A moment bootstrap for the Hubbard model of polyphenanthrene

An infinite chain of C4H2 units is modelled by one π orbital on each of the sites A, B, C, D (carbon). Each cell's bonds, with the far end's cell offset in brackets, are of four types:
  α: C–D, with t = 2.6
  β: A–B, with t = 2.4
  γ: A–C, D–B(1), with t = 2.2
  δ: B–A(1), with t = 2.2
Coordination numbers are 3 for A and B, and 2 for C and D.

  H = −Σ_bonds t T_ij + Σ_sites (U/2) q_i²,

with T_ij = Σ_σ (c†_iσ c_jσ + h.c.) and q_i = n_i − 1. Here U = 8. Energies are in eV. There are n = 7/8 electrons per site, or 7/2 per cell (the neutral chain has 4 per cell, so it is doped), and e is the ground-state energy per site. Which families of operators raise the lower bound on e most?

Bounds on e are rounded outwards (lower ones down, upper ones up). Gaps and percentages come from the rounded bounds.

For any operators O_a, the matrix ⟨O_a† O_b⟩ is positive semidefinite. The expectation values (moments) of a ground state averaged over the symmetries of H obey this. So the least energy of all symmetric moments that do, and that have the given density, is a lower bound, which a sum of squares certifies. Sites are named by position, so B1 is site B of cell 1. The equations of motion
  [c↑(A1), H] = −2.2 [c↑(B0) + c↑(C1)] + 8(n↓(A1) − ½) c↑(A1) − 2.4 c↑(B1),
  [c↑(C0), H] = −2.2 c↑(A0) + 8(n↓(C0) − ½) c↑(C0) − 2.6 c↑(D0)
suggest which O to try.

Positive density matrices on single bonds, kept throughout, give e ≥ −3.4091. At that optimum the amplitudes g = ⟨c†_i↑ c_j↑⟩ around site A have Σg² = 2 × 0.480875² + 0.411118² ≈ 0.631, above Pauli's limit ⟨n↑⟩(1 − ⟨n↑⟩) = 0.500 × 0.500 ≈ 0.250. Operators are taken from windows: those of radius 0 to 3, counted in bonds, around the site C0 hold 1, 3, 6 and 11 sites. Taking as O every c_i and c†_i in the largest window gives −2.4673. That optimum has Σg² = 2 × 0.257² + 0.288² ≈ 0.215. The site is empty, spin up, spin down or doubly occupied with probabilities 0.138, 0.417, 0.417 and 0.028, for which Cauchy–Schwarz allows 0.417(√0.138 + √0.028)² ≈ 0.121, so no state has these moments. Adding b_iσ = (2n_i,−σ − 1)c_iσ gives −1.8371. With windows of radius 0, 1, 2 and 3 this bound is −3.4091, −3.0664, −1.9430 and −1.8371.

Upper bounds come from trial states. Uncorrelated sites, filled at random so as to minimize just the on-site terms, have energy 0.5. A Hartree–Fock state in a doubled cell (local spins up to 0.24, hardly any net spin) gives e ≤ −1.2177. Matrix-product states of bond dimension 16, 40 and 100 give e ≤ −1.4388, −1.5139 and −1.5346. A gap is the distance from a lower bound to −1.5346, relative to the energy 0.5 + 1.5346 = 2.0346 gained over the uncorrelated sites.

Each round now tries every remaining family and keeps the best. One-site operators fill the window of radius 3, and the others that of radius 2, which has 5 bonds. Here a pair i, j is a bond; a triple i, j, k is any three connected sites; l is two bonds from i; ñ_i = n_i − 1; S is the spin. Adjoints and all spin components are included. The 3-site ρ is the density matrix of the sites A0 C0 D0, A0 B0 C0, A0 B0 A1 and B0 A1 C1. A ground state also has ⟨[H, O]⟩ = 0, which is tried for number-conserving O of low degree whose equation needs no new moments. Trials above a size limit were skipped. Each entry is the rise of the rounded lower bound, in percent of the distance 0.3025 from −1.8371 to the upper bound, and 0 stands for anything under 0.05.
family | new moments at first | round 1 | round 2 | round 3 | round 4 | round 5
{n_i, n_i², S_i, c†_i c_j} | 224 | 0.7 | 0 | 0 | not tried | not tried
{c_i c_i, c_i c_j} | 70 | 0 | 0 | 0 | 0.4 | 0.5
ñ_i c_j | 159 | 3.9 | 1.5 | 1.1 | not tried | not tried
S_i c_j | 178 | 20.4 | kept | kept | kept | kept
c†_i c_j c_j | 155 | 1.7 | 2.0 | 1.0 | not tried | not tried
S_i S_j | 23 | 0 | 0 | 0 | 0 | 0
ñ_i ñ_j | 13 | 0 | 0 | 0 | 0 | 0
S_i b_j | 178 | 2.7 | 8.0 | kept | kept | kept
ñ_i b_j | 159 | 2.7 | 0.4 | 0.8 | not tried | not tried
c†_i c_j c_k | 691 | 3.7 | 7.6 | 5.7 | kept | kept
ñ_i ñ_j c_k | 521 | 0 | 0 | 0 | not tried | not tried
c†_i c_l | 62 | 0 | 0 | 0 | 0 | 0
3-site ρ | 296 | 12.2 | 3.1 | 2.3 | not tried | not tried
⟨[H, O]⟩ = 0 | 0 | 0.5 | 1.0 | 1.6 | 4.0 | kept
Once S_i c_j is in, the gain from S_i b_j grows from 2.7% to 8.0%. Once S_i c_j is in, the gain from c†_i c_j c_k grows from 3.7% to 7.6%. Most of what 3-site ρ offered in round 1 is also supplied by S_i c_j.

In the ladder each row adds to those above it. The last columns are some uncertified means at one optimum. Sums and limits use their unrounded values.
added | moments | largest matrix | seconds for this solve alone | lower bound | gap | q_i² on A and B | q_i² on C and D | T_ij on β | T_ij on γ | T_ij on δ | Σg² | its Cauchy–Schwarz limit
bonds only | 38 | 4 | <0.1 | −3.4091 | 92% | 0.363 | 0.407 | 1.924 | 1.644 | 1.924 | 0.631 | 0.231
c_i | 59 | 11 | 0.1 | −2.4673 | 46% | 0.167 | 0.242 | 1.028 | 1.152 | 1.028 | 0.215 | 0.121
b_i | 116 | 22 | 0.1 | −1.8371 | 15% | 0.290 | 0.259 | 0.942 | 0.979 | 0.886 | 0.164 | 0.193
S_i c_j | 294 | 32 | 0.3 | −1.7754 | 12% | 0.302 | 0.277 | 0.950 | 0.967 | 0.909 | 0.166 | 0.200
S_i b_j | 524 | 42 | 0.7 | −1.7511 | 11% | 0.314 | 0.288 | 0.944 | 0.988 | 0.917 | 0.169 | 0.205
c†_i c_j c_k | 1553 | 72 | 7 | −1.7339 | 9.8% | 0.315 | 0.292 | 0.948 | 0.977 | 0.929 | 0.170 | 0.206
⟨[H, O]⟩ = 0 | 1553 | 72 | 7 | −1.7218 | 9.2% | 0.325 | 0.290 | 0.918 | 0.983 | 0.928 | 0.167 | 0.209
{c_i c_i, c_i c_j} | 1593 | 72 | 8 | −1.7204 | 9.1% | 0.328 | 0.291 | 0.924 | 0.985 | 0.931 | 0.168 | 0.210
A spin with three neighbours has Σ_j S_i·S_j ≥ −1.25. In the row 'b_i', site A holds a spin with probability 0.709, which allows −0.886, yet the sum is −1.020. The later rows respect this to 0.01 at that site.

From the bound −1.7204 after round 5, leaving out c_i costs 0.2114; b_i costs 0.0962; S_i c_j costs 0.0747; c†_i c_j c_k costs 0.0260; S_i b_j costs 0.0192; ⟨[H, O]⟩ = 0 costs 0.0123; {c_i c_i, c_i c_j} costs 0.0014.

The gap 0.1858 of the best bound splits among the terms of H by the difference of their uncertified means:
term | coefficient per site | mean in the bound | in the best trial state | part of the gap
q_i² on A and B | 2 | 0.3279 | 0.3336 | 0.0114
q_i² on C and D | 2 | 0.2906 | 0.3133 | 0.0454
T_ij on α bonds | −0.65 | 1.2425 | 1.1200 | 0.0796
T_ij on β bonds | −0.6 | 0.9236 | 0.9837 | −0.0361
T_ij on γ bonds | −1.1 | 0.9851 | 1.0201 | −0.0385
T_ij on δ bonds | −0.55 | 0.9309 | 0.7054 | 0.1240

Result: −1.7204 ≤ e ≤ −1.5346 eV, a gap of 9.1%. The best mean-field energy found, −1.2177, is too high by 0.3169 to 0.5027.